Anticommuting sets for a compass model on two triangles that share a side

Each site has a spin ½ with Pauli matrices X, Y, Z, and a string is a product of these. Enclose the lowest eigenvalue E₀ of
  (a) H = Z₁Z₂ + X₁X₃ + Y₂Y₃ + X₂X₄ + Z₃Z₄
  (b) H = 3Z₁Z₂ + 3Y₁Y₃ + 4X₂X₃ + 3Y₂Y₄ + 4Z₃Z₄
  (c) H = −X₁X₂ − Z₁Z₃ − 4Y₂Y₃ − 4Z₂Z₄ − X₃X₄

Bounds are rounded outwards (lower ones down, upper ones up). Percentages come from the rounded numbers as printed.

(a) Giving each term its own lowest eigenvalue, E₀ ≥ −5. These terms anticommute:
  Z₁Z₂ with X₁X₃, Y₂Y₃, X₂X₄
  X₁X₃ with Y₂Y₃, Z₃Z₄
  Y₂Y₃ with X₂X₄, Z₃Z₄
  X₂X₄ with Z₃Z₄
A sum Σ aP of mutually anticommuting strings squares to Σ a², so it is at least −√(Σ a²). Splitting the terms into such groups,
  Z₁Z₂ + X₁X₃ ≥ −√(1 + 1) = −√2
  Y₂Y₃ + X₂X₄ + Z₃Z₄ ≥ −√(1 + 1 + 1) = −√3
and E₀ ≥ −√2 − √3 ≥ −3.1463.

Putting a = ⟨P⟩ gives Σ⟨P⟩² ≤ 1 on any such set. These inequalities can be added with weights, even where the sets overlap. The weighted sets
  1 × {Z₁Z₂, X₁X₃, Y₂Y₃}
  1 × {Y₂Y₃, X₂X₄, Z₃Z₄}
add up to ⟨Z₁Z₂⟩² + ⟨X₁X₃⟩² + 2⟨Y₂Y₃⟩² + ⟨X₂X₄⟩² + ⟨Z₃Z₄⟩² ≤ 2. By Cauchy–Schwarz, with each squared coupling divided by its coefficient in that sum,
  ⟨H⟩² ≤ 2·(1 + 1 + 1/2 + 1 + 1) = 9,
so E₀ ≥ −3.

For an upper bound, start from the uniform mixture with Z₁Z₂ = Z₃Z₄ = −1. With c = cos θ and s = sin θ, U = exp(iθG/2) has U†PU = cP + i·sPG if P anticommutes with G. Apply U in turn for
  G = Z₁X₂Y₃, c₁ = 15/17, s₁ = 8/17
  G = Y₁Z₂X₃, c₂ = 15/17, s₂ = −8/17
  G = Z₁Y₂X₄, c₃ = 12/13, s₃ = −5/13
Only products of the fixed strings have nonzero means in the starting state, so ⟨Z₁Z₂⟩ = ⟨Z₃Z₄⟩ = −c₁c₂c₃ = −2700/3757, ⟨X₁X₃⟩ = c₁s₂c₃ = −1440/3757, ⟨Y₂Y₃⟩ = −s₁ = −8/17, ⟨X₂X₄⟩ = c₁c₂s₃ = −1125/3757. This gives ⟨H⟩ = −2700/3757 − 1440/3757 − 8/17 − 1125/3757 − 2700/3757 = −9733/3757 ≤ −2.5906.

Hence −3 ≤ E₀ ≤ −2.5906, a gap of 16% of the trial energy's depth below the spectrum's mean (at 0). Numerically (uncertified) E₀ ≈ −3.0000, so the upper bound has all of the slack.

(b) Term by term, E₀ ≥ −17. These terms anticommute:
  Z₁Z₂ with Y₁Y₃, X₂X₃, Y₂Y₄
  Y₁Y₃ with X₂X₃, Z₃Z₄
  X₂X₃ with Y₂Y₄, Z₃Z₄
  Y₂Y₄ with Z₃Z₄
Grouping the terms,
  3Z₁Z₂ + 3Y₁Y₃ ≥ −√(9 + 9) = −3√2
  4X₂X₃ + 4Z₃Z₄ + 3Y₂Y₄ ≥ −√(16 + 16 + 9) = −√41
and E₀ ≥ −3√2 − √41 ≥ −10.6458.

The weighted sets
  5 × {Z₁Z₂, Y₁Y₃, X₂X₃}
  1 × {Y₁Y₃, X₂X₃, Z₃Z₄}
  6 × {X₂X₃, Y₂Y₄, Z₃Z₄}
add up to 5⟨Z₁Z₂⟩² + 6⟨Y₁Y₃⟩² + 12⟨X₂X₃⟩² + 6⟨Y₂Y₄⟩² + 7⟨Z₃Z₄⟩² ≤ 12. By Cauchy–Schwarz,
  ⟨H⟩² ≤ 12·(9/5 + 9/6 + 16/12 + 9/6 + 16/7) = 3536/35,
so E₀ ≥ −10.0513.

For an upper bound, start from the uniform mixture with Z₁Z₂ = Z₃Z₄ = −1. Apply U in turn for
  G = X₂Y₃Z₄, c₁ = 15/17, s₁ = −8/17
  G = X₁Z₂Y₃, c₂ = 12/13, s₂ = 5/13
  G = Y₂Z₃X₄, c₃ = 12/13, s₃ = 5/13
Then ⟨Z₁Z₂⟩ = ⟨Z₃Z₄⟩ = −c₁c₂c₃ = −2160/2873, ⟨Y₁Y₃⟩ = −c₁s₂c₃ = −900/2873, ⟨X₂X₃⟩ = s₁ = −8/17, ⟨Y₂Y₄⟩ = −c₁c₂s₃ = −900/2873. This gives ⟨H⟩ = 3·(−2160/2873) + 3·(−900/2873) + 4·(−8/17) + 3·(−900/2873) + 4·(−2160/2873) ≤ −9.0247.

Hence −10.0513 ≤ E₀ ≤ −9.0247, a gap of 11% of the trial energy's depth below the spectrum's mean (at 0). Numerically E₀ ≈ −10.0499, so the upper bound has over 99% of the slack.

(c) Term by term, E₀ ≥ −11. These terms anticommute:
  X₁X₂ with Z₁Z₃, Y₂Y₃, Z₂Z₄
  Z₁Z₃ with Y₂Y₃, X₃X₄
  Y₂Y₃ with Z₂Z₄, X₃X₄
  Z₂Z₄ with X₃X₄
Grouping the terms,
  −X₁X₂ − Z₁Z₃ ≥ −√(1 + 1) = −√2
  −4Y₂Y₃ − X₃X₄ − 4Z₂Z₄ ≥ −√(16 + 1 + 16) = −√33
and E₀ ≥ −√2 − √33 ≥ −7.1588.

The weighted sets
  2 × {X₁X₂, Z₁Z₃, Y₂Y₃}
  3 × {X₁X₂, Y₂Y₃, Z₂Z₄}
  5 × {Y₂Y₃, Z₂Z₄, X₃X₄}
add up to 5⟨X₁X₂⟩² + 2⟨Z₁Z₃⟩² + 10⟨Y₂Y₃⟩² + 8⟨Z₂Z₄⟩² + 5⟨X₃X₄⟩² ≤ 10. By Cauchy–Schwarz,
  ⟨H⟩² ≤ 10·(1/5 + 1/2 + 16/10 + 16/8 + 1/5) = 45,
so E₀ ≥ −3√5 ≥ −6.7083.

For an upper bound, start from the uniform mixture with Z₁Z₃ = Z₂Z₄ = 1. Apply U in turn for
  G = X₂Y₃Z₄, c₁ = 4/5, s₁ = 3/5
  G = Y₁X₂Z₃, c₂ = 40/41, s₂ = −9/41
  G = Z₁Y₃X₄, c₃ = 40/41, s₃ = −9/41
Then ⟨X₁X₂⟩ = −c₁s₂c₃ = 288/1681, ⟨Z₁Z₃⟩ = ⟨Z₂Z₄⟩ = c₁c₂c₃ = 1280/1681, ⟨Y₂Y₃⟩ = s₁ = 3/5, ⟨X₃X₄⟩ = −c₁c₂s₃ = 288/1681. This gives ⟨H⟩ = −288/1681 − 1280/1681 − 4·(3/5) − 4·(1280/1681) − 288/1681 ≤ −6.5499.

Hence −6.7083 ≤ E₀ ≤ −6.5499, a gap of 2.4% of the trial energy's depth below the spectrum's mean (at 0). Numerically E₀ ≈ −6.7082, so the upper bound has all of the slack, but for rounding.